Dicke model of 50 + 5 qubits

Qubits with Pauli matrices X, Y, Z form groups of N = 50 and 5, and Σₛ sums over group s. They couple to an untruncated mode through q = a + a† and yₛ = ΣₛXᵢ/√Nₛ. In units of a's quantum,
H = a†a + 0.125Σ₁Zᵢ + 2Σ₂Zᵢ + 0.5qy₁ + 0.6qy₂.
Enclose the ground energy E over all spin sectors, and ⟨q²⟩.

Bounds are rounded outwards (lower ones down, upper ones up), and product states' energies are rounded up. Gaps come from the printed numbers.

With |A|² = A†A, a†a = |a − a†|²/4 + q²/4 − 1/2, so the commuting coordinates x = (q, y₁, y₂) have the potential xᵀKx/4, with K = [1, 1, 1.2; 1, 0, 0; 1.2, 0, 0]. The qubits' splittings are Δ = 0.25, 4. If each group were an oscillator (Holstein–Primakoff), the squared frequencies would be the eigenvalues of diag(1, 0.25, 4)(K + diag(0, 0.25, 4)), so z³ − 17.0625z² + 11.0525z + 3.36 = 0 and z ≈ −0.225, 0.912, 16.4. A negative root means that ⟨X⟩ = 0 is unstable at large N, so there is no estimate. A product state with ⟨X⟩ = 0.981, 0.77, and each mode in its best Gaussian state, gives E ≤ −27.8557. Ritz's method on 2976 permutation-symmetric states about it gives E ≤ −27.8811, a gain of C ≈ 0.0254.

From below, subtract |A|²/4 for one operator A on each mode and each qubit, as if the ground state were a Gaussian in x.
For a: A = (a − a†) + 0.9342q + 1.1259y₁ + 0.3459y₂. Its commutator leaves (0.9342 − 1)/2 = −0.0329.
For a qubit of group 1: A = −icY + 1.1388(X − y₁/√50) + (0.0504q + 0.068y₁ − 0.0069y₂)/√50. Its own X has the weight 1.1388 + (0.068 − 1.1388)/50 = 1.117384, so c = 0.25/1.117384 ≈ 0.22374 makes the commutator supply 0.125Z. In the sum over the group, Σ(X − y/√N)² = N − y² and its cross terms cancel, so the group costs 50(c² + 1.1388²)/4 ≤ 16.8366.
For a qubit of group 2: A = −icY + 2.5082(X − y₂/√5) + (0.3531q − 0.1566y₁ + 2.4842y₂)/√5. Its own X has the weight 2.5082 + (2.4842 − 2.5082)/5 = 2.5034, so c = 4/2.5034 ≈ 1.59783, and the cost is 5(c² + 2.5082²)/4 ≤ 11.0552.
Let W's rows be the linear forms in x that end each A. What is left of K is
K + diag(0, 1.1388², 2.5082²) − WᵀW = [0.00005059, 0.00005248, 0.00003696; 0.00005248, 0.00006707, 0.00004611; 0.00003696, 0.00004611, 0.00012318].
That is positive semidefinite, with the nonzero pivots 5.1e-5, 1.3e-5, 9.1e-5, so E ≥ −0.0329 − 16.8366 − 11.0552 = −27.9247.

With more digits, and with parts of W left out:
restriction | lower bound | gap/C | time
no x in the mode's A (adiabatic) | −28.356 | 19 | 20 ms
W diagonal | −29.836 | 77 | 10 ms
no q in the qubits' A | −28.040 | 6.3 | 10 ms
no y in the mode's A | −28.353 | 19 | 10 ms
no restriction | −27.9244 | 1.7 | 10 ms

Re-optimized squares give H + 0.01q² ≥ −27.1403 and H − 0.01q² ≥ −28.7826. Subtracting E ≤ −27.8811 and dividing shows 74.08 ≤ ⟨q²⟩ ≤ 90.15 in the ground state, where a's vacuum has 1.

With one thing changed, and C taken afresh in each row:
change | product state's ⟨X⟩ | its energy | oscillator estimate | E | gap/C
mode–qubit couplings × 0.25 | 0, 0 | −16.2500000 | −16.2683818 | [−16.2683555, −16.2683510] | 2.5e-4
× 0.5 | 0.413, 0.107 | −16.277 | unstable | [−16.393, −16.380] | 0.13
× 0.75 | 0.93, 0.515 | −19.774 | unstable | [−19.855, −19.815] | 0.98
× 1.5 | 0.997, 0.945 | −55.4385 | unstable | [−55.4909, −55.4468] | 5.3
× 2 | 0.999, 0.982 | −96.2384 | unstable | [−96.2768, −96.2411] | 13
each N × 4 | 0.981, 0.77 | −111.423 | unstable | [−111.492, −111.448] | 1.8
each N × 20 | 0.981, 0.77 | −557.115 | unstable | [−557.185, −557.141] | 1.7